# A lower bound on the energy of every unrestricted Hartree–Fock determinant with a given spin projection: 3 electrons in 4 orbitals of Si₃⁻ as a chain with spacing 2.30 Å and an angle of 135°

Si₃⁻, as a chain with spacing 2.30 Å and an angle of 135°. It lies in the yz plane. We keep 3 electrons in 4 localized ROHF/6-31G* orbitals of the doublet, and freeze the other 40. Filled in the mean field: 1 = πx(Si1–Si2–Si3). Half filled: 2 = πx*(Si1–Si3). Empty: 3 = π*(Si2–Si3), 4 = px(Si1) − px(Si2) + px(Si3).

H = Σ h_pq E_pq + ½ Σ (pq|rs) (E_pq E_rs − δ_qr E_ps), where E_pq = a†_p↑ a_q↑ + a†_p↓ a_q↓. It is defined by these rounded integrals, in units of 5 millihartree, with h_pq = h_qp and (pq|rs) = (qp|rs) = (rs|pq). Any others are zero.
h11 = −103, h22 = −86, h33 = −81, h44 = −70, h14 = 7
(11|11) = 48, (11|22) = 43, (11|33) = 43, (11|44) = 50, (22|22) = 45, (22|33) = 43, (22|44) = 43, (33|33) = 66, (33|44) = 44, (44|44) = 55
(12|12) = 14, (13|13) = 1, (14|14) = 11, (23|23) = 2, (24|24) = 10, (34|34) = 1
(11|14) = −5, (22|14) = 4, (33|12) = −13, (33|14) = 1, (33|24) = −11, (44|14) = −8
(12|24) = 11, (13|23) = −1, (13|34) = 1, (23|34) = −1

Proved bounds are rounded outwards, and the gaps between them come from the printed numbers. Means, estimates and other approximate numbers below are rounded one at a time, so a list of them can miss its exact total in the last digit, and one that shows as zero may just be small.

Let E be the lowest energy of any single determinant with two up and one down electron, whose orbitals are real combinations of these and may differ between the spins. A self-consistent field calculation finds only a stationary point. The aim is to prove how far below it the global minimum can be.

## The energy as a quadratic polynomial

A determinant is described by a density matrix γ for each spin, which is symmetric, has γ² = γ, and has the number of electrons as its trace. The mean-field determinant |2↑00⟩ has the energy −172. If δ↑ and δ↓ are the changes in γ from it, and δ is their sum, the energy changes by exactly
Σ_σ tr F_σ δ_σ + ½ Σ (pq|rs) δ_pq δ_rs − ½ Σ_σ Σ (pr|qs) δ_σpq δ_σrs.
Its Fock matrix F_σpq = h_pq + Σ (pq|rs)(γ↑ + γ↓)_rs − Σ (pr|qs) γ_σrs is
for spin up: F11 = −26, F22 = −14, F33 = 45, F44 = 52, F14 = −5
for spin down: F11 = −12, F22 = 31, F33 = 47, F44 = 62, F14 = 6
The exchange term makes this polynomial non-convex. But we may add Σ_σ tr Λ_σ (γ_σ² − γ_σ) for any symmetric matrices Λ, as that is zero for every determinant. It adds tr Λ δ² to the quadratic part. If that makes it positive definite, completing the square gives a lower bound. We settle for the first such bound that comes within 2 millihartree of our upper bound, if one does.

## The natural multipliers

To cancel the linear terms among the filled orbitals and among the empty ones, take Λ = γ (μ − F) γ + (1 − γ)(F − μ)(1 − γ), where μ is free because the trace of δ_σ is zero. That leaves only the elements of F between filled and empty orbitals, which vanish at a stationary point. Choose μ to make the quadratic part as positive as possible:
for spin up, μ = 18: Λ11 = 44, Λ22 = 32, Λ33 = 27, Λ44 = 34
for spin down, μ = −6: Λ11 = 6, Λ22 = 37, Λ33 = 53, Λ44 = 68

Two kinds of change are most likely to make the quadratic part negative, because they move the two spins oppositely and so cost no Coulomb energy. Let Δ = F_aa − F_ii, averaged over the spins that move. Rotating a filled orbital i towards an empty one a, with δ↑_ia = −δ↓_ia = x, gives 2x² (Δ − (ii|aa) − (ia|ia)). Moving occupation, with δ↑_aa = −δ↑_ii = −δ↓_aa = δ↓_ii = x, gives 2x² (Δ − ½ (ii|ii) − ½ (aa|aa) + (ia|ia)). When only one spin can move, either kind gives x² (Δ − (ii|aa) + (ia|ia)).

| i → a | Δ | bracket for rotating | bracket for moving occupation |
| --- | --- | --- | --- |
| 1 → 2, down only | 43 | 14 | 14 |
| 1 → 3 | 65 | 21 | 9 |
| 1 → 4 | 76 | 15 | 35.5 |
| 2 → 3, up only | 59 | 18 | 18 |
| 2 → 4, up only | 66 | 33 | 33 |

Here the quadratic part isn't positive. Its lowest eigenvalue, for tr δ↑² + tr δ↓² = 1, is about −5.5. For example, with the nonzero elements
δ↑33 = 1, δ↑44 = −1, δ↑12 = −1, δ↑24 = −1, δ↓12 = 2
it is −40. Either there is a lower determinant, or these multipliers are too weak to show that there isn't.

## A lower determinant

Going downhill numerically from 40 random starts, and keeping the lowest result, leads to these orbitals, as unnormalized combinations of orbitals 1 to 4:
for spin up: (1, 0, 0, 0.26) and (0, 1, 0, 0)
for spin down: (1, 0, 0, −0.3)
Its occupations are about (1.85, 1.00, 0.00, 0.15), and its mean of S² is about 1.02. Evaluating its energy exactly gives E ≤ −175.32, which is about 3.32 below the mean field.

Its Fock matrix, which the working uses unrounded, has these elements, apart from any that round to zero:
for spin up: F11 = −20.6, F22 = −19.4, F33 = 44.6, F44 = 54.3, F14 = −20.8
for spin down: F11 = −11.1, F22 = 37.1, F33 = 47.6, F44 = 55.2, F14 = 21.9

With the same rule for Λ about this determinant, the best choice is μ = 13 for spin up and μ = 8 for spin down.

The quadratic part's lowest eigenvalue is then about −0.38, which isn't enough.

## Using the limits on the occupations

So far nothing says directly that each occupation lies between 0 and 1. The term (pp|pp) δ↑_pp δ↓_pp can then be negative even for a filled or an empty orbital, by taking one spin's occupation outside that range. But γ↑_pp γ↓_pp and (1 − γ↑_pp)(1 − γ↓_pp) are nonnegative, so we may subtract multiples of them, which cancels part of that term. Tuning for the most positive quadratic part, with a penalty on large multiples, and then rounding, subtract
13(1 − γ↑11)(1 − γ↓11) + 10 γ↑33 γ↓33 + 18 γ↑44 γ↓44

Use the same rule for Λ. Choose μ to make the quadratic part as positive as possible, and round:
for spin up, μ = 16: Λ11 = 42.1, Λ22 = 35.4, Λ33 = 28.6, Λ44 = 43.6, Λ14 = −0.4
for spin down, μ = 7: Λ11 = 27.2, Λ22 = 30.1, Λ33 = 40.6, Λ44 = 52.3, Λ14 = 8.3

An exact Cholesky factorization shows that the quadratic part is positive definite on traceless δ↑ and δ↓. Its lowest eigenvalue, for tr δ↑² + tr δ↓² = 1, is about 0.81. Completing the square on the linear terms that remain puts the polynomial's minimum at most 0.33 below −175.32, so E ≥ −175.65. That gap includes the value of the subtracted products in this determinant, which is about 0.16.

Tuning all the multipliers numerically would raise the lower bound to about −175.33 (computed, not proved), but we keep the simpler proof.

## What correlation adds

Let E′ be the lowest energy of any state of 3 electrons.

H is small enough to diagonalize numerically, so we use the ground state and its energy to choose a short trial state, allowing up to six configurations and 20 determinants in all. For an upper bound, mix these configurations, where |2↑00⟩ means a†_1↑ a†_1↓ a†_2↑ acting on the vacuum, and so on:
φ1 = |2↑00⟩
φ2 = |↑↑0↓⟩ − 2|↑↓0↑⟩ + |↓↑0↑⟩
φ3 = |0↑02⟩
The determinant |2↑00⟩ has the energy −2·103 − 86 + 48 + 2·43 − 14 = −172. By the Slater–Condon rules, the lower triangle of ⟨φi|H + 172|φj⟩ is
φ1: 0
φ2: −33, 300
φ3: 11, 33, 77
Take ψ′ = 50 φ1 + 6 φ2 − 9 φ3. Then ⟨ψ′|H + 172|ψ′⟩ = −16227 and ⟨ψ′|ψ′⟩ = 2797, so E′ ≤ −172 − 16227/2797 ≤ −177.80.

So no such determinant comes within 2.15 of the true energy.

## Result

So −175.65 ≤ E ≤ −175.32 is proved for this Hamiltonian. No such determinant is more than 0.33 below the one that was found.

# The same method for 3 electrons in 4 orbitals of Si₃⁻ as a chain with spacing 2.30 Å and an angle of 75°

Si₃⁻, as a chain with spacing 2.30 Å and an angle of 75°. It lies in the yz plane. We keep 3 electrons in 4 localized ROHF/6-31G* orbitals of the doublet, and freeze the other 40. Filled in the mean field: 1 = πx(Si1–Si2–Si3). Half filled: 2 = πx*(Si1–Si3). Empty: 3 = p(Si3), 4 = px(Si1) − px(Si2) + px(Si3).

H = Σ h_pq E_pq + ½ Σ (pq|rs) (E_pq E_rs − δ_qr E_ps), where E_pq = a†_p↑ a_q↑ + a†_p↓ a_q↓. It is defined by these rounded integrals, in units of 5 millihartree, with h_pq = h_qp and (pq|rs) = (qp|rs) = (rs|pq). Any others are zero.
h11 = −114, h22 = −88, h33 = −89, h44 = −76
(11|11) = 51, (11|22) = 47, (11|33) = 46, (11|44) = 50, (22|22) = 50, (22|33) = 47, (22|44) = 43, (33|33) = 70, (33|44) = 44, (44|44) = 58
(12|12) = 12, (13|13) = 1, (14|14) = 11, (23|23) = 2, (24|24) = 7, (34|34) = 1
(11|14) = −2, (22|14) = 6, (33|12) = −11, (33|14) = 4, (33|24) = −8, (44|14) = −9
(12|24) = 8, (13|23) = −1, (13|34) = 1, (23|34) = −1

Let E be the lowest energy of any single determinant with two up and one down electron, whose orbitals are real combinations of these and may differ between the spins.

## The energy as a quadratic polynomial

The mean-field determinant |2↑00⟩ has the energy −183.
Its Fock matrix F_σpq = h_pq + Σ (pq|rs)(γ↑ + γ↓)_rs − Σ (pr|qs) γ_σrs is
for spin up: F11 = −28, F22 = −6, F33 = 47, F44 = 49, F14 = −4
for spin down: F11 = −16, F22 = 44, F33 = 49, F44 = 56, F14 = 4

## The natural multipliers

Choose μ to make the quadratic part as positive as possible:
for spin up, μ = 17: Λ11 = 45, Λ22 = 23, Λ33 = 30, Λ44 = 32
for spin down, μ = −3: Λ11 = 13, Λ22 = 47, Λ33 = 52, Λ44 = 59

| i → a | Δ | bracket for rotating | bracket for moving occupation |
| --- | --- | --- | --- |
| 1 → 2, down only | 60 | 25 | 25 |
| 1 → 3 | 70 | 23 | 10.5 |
| 1 → 4 | 74.5 | 13.5 | 31 |
| 2 → 3, up only | 53 | 8 | 8 |
| 2 → 4, up only | 55 | 19 | 19 |

Here the quadratic part isn't positive. Its lowest eigenvalue, for tr δ↑² + tr δ↓² = 1, is about −2.5. For example, with the nonzero elements
δ↑33 = 1, δ↑44 = −1, δ↑12 = −1, δ↑24 = −2, δ↓12 = 2, δ↓24 = 1
it is −10. Either there is a lower determinant, or these multipliers are too weak to show that there isn't.

## A lower determinant

Going downhill numerically from 40 random starts, and keeping the lowest result, leads to these orbitals, as unnormalized combinations of orbitals 1 to 4:
for spin up: (1, 0, 0, 0.22) and (0, 1, 0, 0)
for spin down: (1, 0, 0, −0.25)
Its occupations are about (1.90, 1.00, 0.00, 0.10), and its mean of S² is about 0.95. Evaluating its energy exactly gives E ≤ −185.03, which is about 2.03 below the mean field.

Its Fock matrix, which the working uses unrounded, has these elements, apart from any that round to zero:
for spin up: F11 = −25.3, F22 = −9.9, F33 = 46.2, F44 = 51.9, F14 = −17.8
for spin down: F11 = −14.6, F22 = 47.3, F33 = 49.1, F44 = 50.3, F14 = 17.5

With the same rule for Λ about this determinant, the best choice is μ = 13 for spin up and μ = 7 for spin down.

The quadratic part's lowest eigenvalue is then about −0.15, which isn't enough.

## Using the limits on the occupations

Tuning for the most positive quadratic part, with a penalty on large multiples, and then rounding, subtract
5(1 − γ↑11)(1 − γ↓11) + 7 γ↑33 γ↓33 + 24 γ↑44 γ↓44

Use the same rule for Λ. Choose μ to make the quadratic part as positive as possible, and round:
for spin up, μ = 16: Λ11 = 45, Λ22 = 25.9, Λ33 = 30.2, Λ44 = 40, Λ14 = 1.1
for spin down, μ = 7: Λ11 = 27.3, Λ22 = 40.3, Λ33 = 42.1, Λ44 = 46.4, Λ14 = 5.1

An exact Cholesky factorization shows that the quadratic part is positive definite on traceless δ↑ and δ↓. Its lowest eigenvalue, for tr δ↑² + tr δ↓² = 1, is about 1.2. Completing the square on the linear terms that remain puts the polynomial's minimum at most 0.15 below −185.03, so E ≥ −185.18. That gap includes the value of the subtracted products in this determinant, which is about 0.079.

## What correlation adds

Let E′ be the lowest energy of any state of 3 electrons.

H is small enough to diagonalize numerically, so we use the ground state and its energy to choose a short trial state, allowing up to six configurations and 20 determinants in all. For an upper bound, mix these configurations, where |2↑00⟩ means a†_1↑ a†_1↓ a†_2↑ acting on the vacuum, and so on:
φ1 = |2↑00⟩
φ2 = |↑↑0↓⟩ − 2|↑↓0↑⟩ + |↓↑0↑⟩
φ3 = |0↑02⟩
The determinant |2↑00⟩ has the energy −2·114 − 88 + 51 + 2·47 − 12 = −183. By the Slater–Condon rules, the lower triangle of ⟨φi|H + 183|φj⟩ is
φ1: 0
φ2: −24, 261
φ3: 11, 24, 80
Take ψ′ = 20 φ1 + 2 φ2 − 3 φ3. Then ⟨ψ′|H + 183|ψ′⟩ = −1764 and ⟨ψ′|ψ′⟩ = 433, so E′ ≤ −183 − 1764/433 ≤ −187.07.

So no such determinant comes within 1.89 of the true energy.

## Result

So −185.18 ≤ E ≤ −185.03 is proved for this Hamiltonian. No such determinant is more than 0.15 below the one that was found.

# The same method for one C–H σ bond and one C–O σ bond of the molecule CH₄BClO (SMILES OCBCl) with its C–H7 bond stretched to 2.05 Å

The molecule CH₄BClO (SMILES OCBCl), with its C–H7 bond stretched from 1.10 to 2.05 Å. Bond lengths in Å: O–C 1.42. We keep 4 electrons in 4 localized RHF/6-31G orbitals, and freeze the other 36. Filled in the mean field: 1 = σ(O–C), 2 = σ(C–H7). Empty: 3 = σ*(O–C), 4 = σ*(C–H7).

H = Σ h_pq E_pq + ½ Σ (pq|rs) (E_pq E_rs − δ_qr E_ps), where E_pq = a†_p↑ a_q↑ + a†_p↓ a_q↓. It is defined by these rounded integrals, in millihartree, with h_pq = h_qp and (pq|rs) = (qp|rs) = (rs|pq). Any others are zero.
h11 = −2347, h22 = −1451, h33 = −1324, h44 = −1348, h12 = −54, h13 = 10, h14 = −11, h23 = 32, h24 = −205, h34 = 41
(11|11) = 786, (11|22) = 308, (11|33) = 686, (11|44) = 377, (22|22) = 438, (22|33) = 331, (22|44) = 448, (33|33) = 668, (33|44) = 407, (44|44) = 498
(12|12) = 8, (13|13) = 182, (14|14) = 15, (23|23) = 13, (24|24) = 156, (34|34) = 25
(11|12) = 4, (11|13) = 87, (11|14) = −15, (11|23) = −20, (11|24) = 114, (11|34) = −26, (22|12) = 10, (22|13) = −53, (22|14) = 17, (22|23) = −3, (22|24) = −14, (22|34) = −4, (33|12) = 5, (33|13) = 23, (33|14) = −10, (33|23) = −10, (33|24) = 132, (33|34) = −13, (44|12) = 11, (44|13) = −65, (44|14) = 17, (44|23) = −4, (44|24) = 19, (44|34) = −5
(12|13) = −10, (12|14) = 10, (12|23) = −8, (12|24) = 9, (12|34) = −11, (13|14) = −17, (13|23) = −7, (13|24) = −39, (13|34) = −13, (14|23) = −10, (14|24) = 2, (14|34) = −12, (23|24) = −1, (23|34) = 17

Let E be the lowest energy of any single determinant with two up and two down electrons, whose orbitals are real combinations of these and may differ between the spins.

## The energy as a quadratic polynomial

The mean-field determinant |2200⟩ has the energy −5156.
Its Fock matrix F_σpq = h_pq + Σ (pq|rs)(γ↑ + γ↓)_rs − Σ (pr|qs) γ_σrs is
for both spins: F11 = −953, F22 = −405, F33 = 515, F44 = 131, F12 = −40, F13 = −1, F14 = −1, F23 = −1, F24 = −1, F34 = −1

## The natural multipliers

Choose μ to make the quadratic part as positive as possible:
for both spins, μ = −44: Λ11 = 909, Λ22 = 361, Λ33 = 559, Λ44 = 175, Λ12 = 40, Λ34 = −1

| i → a | Δ | bracket for rotating | bracket for moving occupation |
| --- | --- | --- | --- |
| 1 → 3 | 1468 | 600 | 923 |
| 1 → 4 | 1084 | 692 | 457 |
| 2 → 3 | 920 | 576 | 380 |
| 2 → 4 | 536 | −68 | 224 |

Here the quadratic part isn't positive. Its lowest eigenvalue, for tr δ↑² + tr δ↓² = 1, is about −37. For example, with the nonzero elements
δ↑24 = 1, δ↓24 = −1
it is −136. Either there is a lower determinant, or these multipliers are too weak to show that there isn't.

## A lower determinant

Going downhill numerically from 40 random starts, and keeping the lowest result, leads to these orbitals, as unnormalized combinations of orbitals 1 to 4:
for spin up: (1, 0, −0.01, −0.01) and (0, 1, 0, 0.35)
for spin down: (1, 0, 0.01, 0.01) and (0, 1, 0, −0.33)
Its occupations are about (2.00, 1.79, 0.00, 0.21), and its mean of S² is about 0.37. Evaluating its energy exactly gives E ≤ −5163.3, which is about 7.3 below the mean field.

Its Fock matrix, which the working uses unrounded, has these elements, apart from any that round to zero:
for spin up: F11 = −941, F22 = −364, F33 = 523, F44 = 93, F12 = −47, F13 = 11, F14 = −3, F24 = −182
for spin down: F11 = −932, F22 = −384, F33 = 543, F44 = 120, F12 = −33, F13 = −19, F14 = −1, F23 = −2, F24 = 187, F34 = −1

With the same rule for Λ about this determinant, the best choice is μ = −132 for spin up and μ = −103 for spin down.

The quadratic part's lowest eigenvalue is then about −2.7, which isn't enough.

## Using the limits on the occupations

Tuning for the most positive quadratic part, with a penalty on large multiples, finds no product of occupations worth subtracting here.

## Tuning all the multipliers

Large enough multipliers always make the quadratic part positive, but they leave a linear term, and completing the square then costs something. Tuning all the multipliers numerically for the best bound, with a safety margin so that the quadratic part stays positive when they are rounded, gives
for spin up: Λ11 = 815, Λ22 = 336, Λ33 = 655, Λ44 = 294, Λ12 = 38, Λ13 = −2, Λ14 = 11, Λ34 = −1
for spin down: Λ11 = 822, Λ22 = 325, Λ33 = 646, Λ44 = 272, Λ12 = 43, Λ13 = 2, Λ14 = 9, Λ24 = −11, Λ34 = −1
with no products of occupations subtracted.

An exact Cholesky factorization shows that the quadratic part is positive definite on traceless δ↑ and δ↓. Its lowest eigenvalue, for tr δ↑² + tr δ↓² = 1, is about 1.4. Completing the square on the linear terms that remain puts the polynomial's minimum at most 2.5 below −5163.3, so E ≥ −5165.8.

## What correlation adds

Let E′ be the lowest energy of any state of 4 electrons.

H is small enough to diagonalize numerically, so we use the ground state and its energy to choose a short trial state, allowing up to six configurations and 20 determinants in all. For an upper bound, mix these configurations, where |2200⟩ means a†_1↑ a†_1↓ a†_2↑ a†_2↓ acting on the vacuum, and so on:
φ1 = |2200⟩
φ2 = |2002⟩
φ3 = |0220⟩
The determinant |2200⟩ has the energy −2·2347 − 2·1451 + 786 + 438 + 4·308 − 2·8 = −5156. By the Slater–Condon rules, the lower triangle of ⟨φi|H + 5156|φj⟩ is
φ1: 0
φ2: 156, 528
φ3: 182, 0, 2010
Take ψ′ = 10 φ1 − 3 φ2 − φ3. Then ⟨ψ′|H + 5156|ψ′⟩ = −6238 and ⟨ψ′|ψ′⟩ = 110, so E′ ≤ −5156 − 6238/110 ≤ −5212.7.

So no such determinant comes within 46.9 of the true energy.

## Result

So −5165.8 ≤ E ≤ −5163.3 is proved for this Hamiltonian. No such determinant is more than 2.5 below the one that was found.

# The same method for two Ga–H σ bonds and one empty orbital of gallane with its Ga–H4 bond stretched to 3.80 Å

Gallane (GaH₃, SMILES [GaH3]), with its Ga–H4 bond stretched from 1.57 to 3.80 Å. Bond lengths in Å: Ga–H3 1.57. We keep 4 electrons in 5 localized RHF/def2-SVP orbitals, and freeze the other 30. Filled in the mean field: 1 = σ(Ga–H3), 2 = σ(Ga–H4). Empty: 3 = p(Ga), 4 = σ*(Ga–H4), 5 = σ*(Ga–H3).

H = Σ h_pq E_pq + ½ Σ (pq|rs) (E_pq E_rs − δ_qr E_ps), where E_pq = a†_p↑ a_q↑ + a†_p↓ a_q↓. It is defined by these rounded integrals, in millihartree, with h_pq = h_qp and (pq|rs) = (qp|rs) = (rs|pq). Any others are zero.
h11 = −1415, h22 = −936, h33 = −889, h44 = −869, h55 = −843, h12 = −10, h14 = −17, h15 = 58, h24 = −25, h25 = −56, h45 = −89
(11|11) = 532, (11|22) = 165, (11|33) = 287, (11|44) = 237, (11|55) = 462, (22|22) = 346, (22|33) = 181, (22|44) = 287, (22|55) = 181, (33|33) = 317, (33|44) = 240, (33|55) = 279, (44|44) = 296, (44|55) = 241, (55|55) = 437
(12|12) = 7, (13|13) = 24, (14|14) = 16, (15|15) = 113, (23|23) = 10, (24|24) = 110, (25|25) = 19, (34|34) = 14, (35|35) = 22, (45|45) = 23
(11|12) = −18, (11|14) = −6, (11|15) = −90, (11|24) = 57, (11|25) = 53, (11|45) = −23, (22|12) = 6, (22|14) = 16, (22|15) = 17, (22|24) = −82, (22|25) = −28, (22|45) = 34, (33|12) = 9, (33|14) = −2, (33|15) = 30, (33|24) = 60, (33|25) = 23, (33|45) = −10, (44|12) = 7, (44|14) = 6, (44|15) = 23, (44|24) = −13, (44|25) = −5, (44|45) = 14, (55|12) = −12, (55|14) = 4, (55|15) = −85, (55|24) = 51, (55|25) = 47, (55|45) = −17
(12|14) = 6, (12|15) = 21, (12|24) = 8, (12|25) = 1, (12|45) = 7, (13|23) = 9, (13|34) = 1, (13|35) = 21, (14|15) = −1, (14|24) = 1, (14|25) = 4, (14|45) = 14, (15|24) = 10, (15|25) = −10, (15|45) = 15, (23|34) = 9, (23|35) = 8, (24|25) = 32, (24|45) = −18, (25|45) = −1, (34|35) = 2

Let E be the lowest energy of any single determinant with two up and two down electrons, whose orbitals are real combinations of these and may differ between the spins.

## The energy as a quadratic polynomial

The mean-field determinant |22000⟩ has the energy −3178.
Its Fock matrix F_σpq = h_pq + Σ (pq|rs)(γ↑ + γ↓)_rs − Σ (pr|qs) γ_σrs is
for both spins: F11 = −560, F22 = −267, F33 = 13, F44 = 53, F55 = 311, F12 = −22, F14 = 1, F15 = 1, F24 = 1, F25 = 1, F45 = −98

## The natural multipliers

Choose μ to make the quadratic part as positive as possible:
for both spins, μ = −99: Λ11 = 461, Λ22 = 168, Λ33 = 112, Λ44 = 152, Λ55 = 410, Λ12 = 22, Λ45 = −98

| i → a | Δ | bracket for rotating | bracket for moving occupation |
| --- | --- | --- | --- |
| 1 → 3 | 573 | 262 | 172.5 |
| 1 → 4 | 613 | 360 | 215 |
| 1 → 5 | 871 | 296 | 499.5 |
| 2 → 3 | 280 | 89 | −41.5 |
| 2 → 4 | 320 | −77 | 109 |
| 2 → 5 | 578 | 378 | 205.5 |

Here the quadratic part isn't positive. Its lowest eigenvalue, for tr δ↑² + tr δ↓² = 1, is about −105. For example, with the nonzero elements
δ↑24 = 1, δ↓24 = −1
it is −154. Either there is a lower determinant, or these multipliers are too weak to show that there isn't.

## A lower determinant

Going downhill numerically from 40 random starts, and keeping the lowest result, leads to these orbitals, as unnormalized combinations of orbitals 1 to 5:
for spin up: (1, 0, 0, −0.03, −0.01) and (0, 1, 0, 0.64, 0.21)
for spin down: (1, 0, 0, 0, 0) and (0, 1, 0, −0.49, −0.15)
Its occupations are about (2.00, 1.48, 0.00, 0.47, 0.05), and its mean of S² is about 0.77. Evaluating its energy exactly gives E ≤ −3211.3, which is about 33.3 below the mean field.

Its Fock matrix, which the working uses unrounded, has these elements, apart from any that round to zero:
for spin up: F11 = −527, F22 = −152, F33 = 38, F44 = 22, F55 = 331, F12 = −33, F14 = −5, F15 = 1, F24 = −156, F25 = −48, F45 = −120
for spin down: F11 = −503, F22 = −326, F33 = 58, F44 = 8, F55 = 359, F12 = −8, F14 = 3, F15 = 3, F24 = 196, F25 = 63, F45 = −119

With the same rule for Λ about this determinant, the best choice is μ = −129 for spin up and μ = −68 for spin down.

The quadratic part's lowest eigenvalue is then about −11, which isn't enough.

## Using the limits on the occupations

Tuning for the most positive quadratic part, with a penalty on large multiples, and then rounding, subtract
227(1 − γ↑22)(1 − γ↓22)

With the same rule for Λ about this determinant, the best choice is μ = −114 for spin up and μ = −77 for spin down.

The quadratic part's lowest eigenvalue is then about −7.1, which isn't enough.

## Tuning all the multipliers

Tuning all the multipliers numerically for the best bound, with a safety margin so that the quadratic part stays positive when they are rounded, gives
for spin up: Λ11 = 413, Λ22 = 229, Λ33 = 151, Λ44 = 252, Λ55 = 460, Λ12 = 23, Λ14 = 19, Λ15 = 4, Λ24 = −73, Λ25 = −8, Λ45 = −78
for spin down: Λ11 = 418, Λ22 = 227, Λ33 = 148, Λ44 = 229, Λ55 = 454, Λ12 = 22, Λ14 = 20, Λ15 = −1, Λ24 = −58, Λ25 = −7, Λ45 = −81
and, in place of any earlier ones, the nonnegative products to subtract are 217(1 − γ↑11)(1 − γ↓11) + 11 γ↑33 γ↓33.

An exact Cholesky factorization shows that the quadratic part is positive definite on traceless δ↑ and δ↓. Its lowest eigenvalue, for tr δ↑² + tr δ↓² = 1, is about 1.5. Completing the square on the linear terms that remain puts the polynomial's minimum at most 10.4 below −3211.3, so E ≥ −3221.7.

That leaves room for a lower determinant, so we try 260 more random starts, but they do no better than the first 40.

## What correlation adds

Let E′ be the lowest energy of any state of 4 electrons.

H is small enough to diagonalize numerically, so we use the ground state and its energy to choose a short trial state, allowing up to six configurations and 20 determinants in all. For an upper bound, mix these configurations, where |200↑↓⟩ means a†_1↑ a†_1↓ a†_4↑ a†_5↓ acting on the vacuum, and so on:
φ1 = |22000⟩
φ2 = |20020⟩
φ3 = |200↑↓⟩ − |200↓↑⟩
φ4 = |02002⟩
φ5 = |2↑0↓0⟩ − |2↓0↑0⟩
φ6 = |00022⟩
The determinant |22000⟩ has the energy −2·1415 − 2·936 + 532 + 346 + 4·165 − 2·7 = −3178. By the Slater–Condon rules, the lower triangle of ⟨φi|H + 3178|φj⟩ is
φ1: 0
φ2: 110, 354
φ3: 64, −240, 1402
φ4: 113, 0, 0, 1089
φ5: 2, 140, 12, 0, 506
φ6: 0, 113, 2, 110, 0, 1405
Take ψ′ = 50 φ1 − 18 φ2 − 5 φ3 − 5 φ4 + 4 φ5 + 2 φ6. Then ⟨ψ′|H + 3178|ψ′⟩ = −169229 and ⟨ψ′|ψ′⟩ = 2935, so E′ ≤ −3178 − 169229/2935 ≤ −3235.6.

So no such determinant comes within 13.9 of the true energy.

## Result

So −3221.7 ≤ E ≤ −3211.3 is proved for this Hamiltonian. No such determinant is more than 10.4 below the one that was found.